A sum of squares for the XXZ model on an infinite comb

Each site has a spin ½ with Pauli matrices X, Y, Z, and a string is a product of these. H is the sum of h over all shifts of the site numbers by multiples of 2. Enclose the ground-state energy per cell, e₀, for
  (a) h = −X₁X₂ − Y₁Y₂ − X₁X₃ − Y₁Y₃ − Z₁Z₂ + 3Z₁Z₃
  (b) h = −2X₁X₂ − 2Y₁Y₂ − 3X₁X₃ − 3Y₁Y₃ − Z₁Z₂ − Z₁Z₃

Bounds are rounded outwards (lower ones down, upper ones up). Unless stated otherwise, percentages come from the rounded numbers as printed.

(a) Giving each term its own lowest eigenvalue, e₀ ≥ −8. The aim is to write the energy as a constant plus squares A†A, whose means cannot be negative. H is unchanged by shifts. Average the ground state over them, and write ≃ between operators that then have equal means. In A†A, two strings with real coefficients leave a cross term only if they commute, and a relative factor i reverses that. Take
  A₁ = 3 − 5X₁X₃ + iX₁Y₂Z₃ − 3iX₁Y₃Z₄ + 3iX₁Y₃Z₅
    A₁†A₁ = 53 − 30X₁X₃ − 10Y₂Y₃ − 30Z₃Z₄ + 30Z₃Z₅ − 18Z₄Z₅ ≃ 53 − 30X₁X₃ − 10Y₂Y₃ − 30Z₁Z₂ + 30Z₁Z₃ − 18Z₂Z₃
  A₂ = 4 + Z₁Z₂ + 6Z₁Z₃ − 2iZ₁Y₃X₄ + 2iZ₁X₃Y₄ + 2iZ₁X₃Y₅
    A₂†A₂ = 65 + 8Z₁Z₂ + 48Z₁Z₃ + 12Z₂Z₃ − 24X₃X₄ − 24Y₃Y₄ − 24Y₃Y₅ − 8Z₃Z₄ + 8Y₄Y₅ ≃ 65 + 48Z₁Z₃ + 12Z₂Z₃ − 24X₁X₂ − 24Y₁Y₂ − 24Y₁Y₃ + 8Y₂Y₃
Let W = 4A₁†A₁ + 5A₂†A₂, and compare it with the energy term by term:
operator | coefficient in W | in 120h
X₁X₂ | 5·(−24) = −120 | −120
Y₁Y₂ | 5·(−24) = −120 | −120
X₁X₃ | 4·(−30) = −120 | −120
Y₁Y₃ | 5·(−24) = −120 | −120
Z₁Z₂ | 4·(−30) = −120 | −120
Z₁Z₃ | 4·30 + 5·48 = 360 | 360
Y₂Y₃ | 4·(−10) + 5·8 = 0 | 0
Z₂Z₃ | 4·(−18) + 5·12 = −12 | 0
1 | 4·53 + 5·65 = 537 | 0
So 120h ≃ W − 537 + 12Z₂Z₃. As ⟨W⟩ ≥ 0 and no string's mean exceeds 1 in size, e₀ ≥ (−537 − 12)/120 = −4.575.

For an upper bound, take these blocks side by side (unnormalized, with Z = 1 on ↑), repeated every four sites:
  7|↑↓↓⟩ + |↓↑↓⟩ on sites 3, 5 and 6, with ⟨X₃⟩ = ⟨Y₃⟩ = ⟨X₅⟩ = ⟨Y₅⟩ = ⟨X₅X₆⟩ = ⟨Y₅Y₆⟩ = 0, ⟨Z₃⟩ = ⟨Z₅Z₆⟩ = 24/25, ⟨Z₅⟩ = −24/25, ⟨X₃X₅⟩ = ⟨Y₃Y₅⟩ = 7/25, ⟨Z₃Z₅⟩ = −1
  |↑⟩ on site 4, with ⟨X₄⟩ = ⟨Y₄⟩ = 0, ⟨Z₄⟩ = 1
A term's mean is the product of its parts' means in the blocks. The terms of h and of its shift by 2 give e₀ ≤ [−24/25 + 3·(−24/25)·(24/25) − 7/25 − 7/25 − 24/25 + 3·(−1)]/2 = −4.1224.

Hence −4.575 ≤ e₀ ≤ −4.1224, a gap of 11% of the trial energy's depth below the spectrum's mean (at 0). A ring of 12 sites gives −4.253 (uncertified). Of the unrounded lower bound's slack in that ring, in shares rounded to add up, the squares in turn hold 62%, 36%, and the leftover terms 2%.

(b) Term by term, e₀ ≥ −12. Average as before. Take
  A₁ = 9 − 4X₁X₃ − 4Y₃Y₄ − 3Y₃Y₅ + 2iX₁Z₂Y₃ − 3X₂X₃ − 2Z₂Z₃
    A₁†A₁ = 139 − 80X₁X₃ − 72Y₃Y₄ − 54Y₃Y₅ − 54X₂X₃ − 20Z₂Z₃ + 24X₁X₂ + 24Y₄Y₅ − 12Y₂Y₃ ≃ 139 − 80X₁X₃ − 72Y₁Y₂ − 54Y₁Y₃ − 54X₂X₃ − 20Z₂Z₃ + 24X₁X₂ + 12Y₂Y₃
  A₂ = 9 − 5Y₁Y₃ − 5X₃X₄ − 3X₃X₅ − 2Y₂Y₃
    A₂² = 144 − 90Y₁Y₃ − 90X₃X₄ − 54X₃X₅ − 36Y₂Y₃ + 20Y₁Y₂ + 30X₄X₅ ≃ 144 − 90Y₁Y₃ − 90X₁X₂ − 54X₁X₃ − 36Y₂Y₃ + 20Y₁Y₂ + 30X₂X₃
  A₃ = 8X₁ − 3X₂ − 4X₃ + 3iY₁Z₂ − 4iZ₁Y₂ + 3iY₁Z₃ − 3iZ₁Y₃
    A₃†A₃ = 132 − 72X₁X₂ − 82X₁X₃ − 72Z₁Z₂ − 82Y₁Y₂ − 72Z₁Z₃ − 72Y₁Y₃ + 24X₂X₃ + 18Z₂Z₃ + 24Y₂Y₃
Let W = A₁†A₁ + A₂² + A₃†A₃:
operator | in W | in 72h
X₁X₂ | 24 − 90 − 72 = −138 | −144
Y₁Y₂ | −72 + 20 − 82 = −134 | −144
X₁X₃ | −80 − 54 − 82 = −216 | −216
Y₁Y₃ | −54 − 90 − 72 = −216 | −216
Z₁Z₂ | −72 | −72
Z₁Z₃ | −72 | −72
X₂X₃ | −54 + 30 + 24 = 0 | 0
Z₂Z₃ | −20 + 18 = −2 | 0
Y₂Y₃ | 12 − 36 + 24 = 0 | 0
1 | 139 + 144 + 132 = 415 | 0
So 72h ≃ W − 415 − 6X₁X₂ − 10Y₁Y₂ + 2Z₂Z₃. Thus e₀ ≥ (−415 − 6 − 10 − 2)/72 = −433/72 ≥ −6.0139.

For an upper bound, take the state, repeated every two sites:
  5|↑↑⟩ + 6|↑↓⟩ + 6|↓↑⟩ + 5|↓↓⟩ on sites 1 and 2, with ⟨X₁⟩ = 60/61, ⟨Y₁⟩ = ⟨Z₁⟩ = 0, ⟨X₁X₂⟩ = 1, ⟨Y₁Y₂⟩ = 11/61, ⟨Z₁Z₂⟩ = −11/61
This gives ⟨h⟩ = −2 − 2·(11/61) − 3·(60/61)·(60/61) + 11/61 ≤ −5.0827.

Hence −6.0139 ≤ e₀ ≤ −5.0827, a gap of 18% of the trial energy's depth below the spectrum's mean (at 0). A ring of 12 sites gives −5.465. The squares hold 30%, 38%, 11%, and the leftover terms 21%.